Quantum Max Cut on a graph with 7 vertices and 11 edges

On 7 qubits, hᵢⱼ = (1 − SWAPᵢⱼ)/2 projects on a singlet. Bound the top eigenvalue λ of Σ hᵢⱼ over the 11 edges 1–2, 2–3, 2–5, 3–4, 3–5, 3–6, 3–7, 4–5, 5–6, 5–7, 6–7.

Bounds are rounded outwards (lower ones down, upper ones up). Percentages come from the printed bounds, and the share of λ that the matching achieves is rounded down.

Any state's score bounds λ from below. A maximum cut, {1,3,5} | {2,4,6,7}, misses 3–5, 6–7, and scores 9/2 as a product state. Singlets on the matching 2–5, 3–4, 6–7 leave 1/4 on the other edges, and score 3 + 8/4 = 5.

From above, a star of d edges has Σh ≤ (d+1)/2, so the positive parts of 2⟨h⟩ − 1 form a fractional matching. Its dual, yᵢ + yⱼ ≥ 1 with y = 1 on {2} and 1/2 on {3…7} (0 elsewhere), gives λ ≤ (11 + 3.5)/2 = 7.25.

Squares of Hermitian operators are nonnegative, and expand by h² = h and {hᵢⱼ, hᵢₖ} = (hᵢⱼ + hᵢₖ − hⱼₖ)/2. Images are under the 4 symmetries generated by (6 7) and (3 5).
  (9 − 7h₁₂ − 3(h₂₃ + h₂₅))² = 81 − 56h₁₂ − 30(h₂₃ + h₂₅) − 10.5(h₁₃ + h₁₅) − 4.5h₃₅, weight 17
  (7 − 2h₂₃ − 4(h₃₄ + h₃₅) − 3(h₃₆ + h₃₇))² = 49 − 10h₂₃ − 16(h₃₄ + h₃₅) − 13.5(h₃₆ + h₃₇) − 4(h₂₄ + h₂₅) − 3(h₂₆ + h₂₇) − 8h₄₅ − 6(h₄₆ + h₄₇ + h₅₆ + h₅₇) − 4.5h₆₇, weight 32, 2 images
  (3 − 2(h₃₄ + h₃₅ + h₄₅))² = 9 − 6(h₃₄ + h₃₅ + h₄₅), weight 32
  (3 − 2(h₃₆ + h₃₇ + h₆₇))² = 9 − 6(h₃₆ + h₃₇ + h₆₇), weight 56, 2 images
The weighted sum is ≥ 0, with constant 17×81 + 2×32×49 + 32×9 + 2×56×9 = 5809. Dropping non-edges, each coefficient of −h should reach 960:
  1–2: 17×56 = 952, short by 8
  2–3, 2–5: 17×30 + 32×10 + 32×4 = 958, short by 2 each
  3–4, 4–5: 32×16 + 32×8 + 32×6 = 960
  3–5: 17×4.5 + 2×32×16 + 32×6 = 1292.5
  3–6, 3–7, 5–6, 5–7: 32×13.5 + 32×6 + 56×6 = 960
  6–7: 2×32×4.5 + 2×56×6 = 960
Since h ≤ 1, λ ≤ (5809 + 12)/960 < 6.0636.

Diagonalization certifies 5.76831 ≤ λ ≤ 5.76832. Measured from the lower end, the stars are 26% off and these squares 5.1%. At level k of a hierarchy, a semidefinite program finds the best sum of squares of degree-k polynomials in Paulis or swaps:
  Pauli level 1 (12 moments): λ ≤ 8.0001, 39% off
  swap level 1 (53 moments): λ ≤ 5.8023, 0.59% off
  Pauli level 2 (53 moments): λ ≤ 5.7795, 0.19% off
  swap level 2 (89 moments, 0.4 s): λ ≤ 5.76832, <0.001% off

Uncertified ⟨h⟩ at swap level 1 (in brackets, the top eigenstate), for one edge of each symmetry class: 0.86 (0.87) on 1–2, 0.52 (0.51) on 2–3, 0.70 (0.65) on 3–4, 0.01 (0.00) on 3–5, 0.58 (0.65) on 3–6, 0.19 (0.00) on 6–7. The relaxation puts 7.614 on the 21 pairs within {1…7}, where a total spin ≥ 1/2 allows (7 − 1)(7 + 3)/8 = 7.5. That constraint alone gives 5.7796, closing 67% of the gap.

Total spin 7/2 scores 0. For each lower total spin S, the top eigenvalue, and its bound from swap level 1 with ⟨hS²⟩ = S(S+1)⟨h⟩ imposed:
  S = 5/2, irrep [6,1], dimension 7 − 1 = 6: x/2 ≈ 3.066, where x³ − 10x² + 26x − 14 = 0; bound 3.067
  S = 3/2, irrep [5,2], dimension 21 − 7 = 14: x/2 ≈ 5.110, where x³ − 20x² + 116x − 164 = 0; bound 5.113
  S = 1/2, irrep [4,3], dimension 35 − 21 = 14: x/2 ≈ 5.768, where x³ − 26x² + 218x − 590 = 0; bound 5.769
Only S = 1/2 has a bound reaching λ.

By the printed squares alone, the matching achieves 5/6.0636 ≥ 82.4% of λ.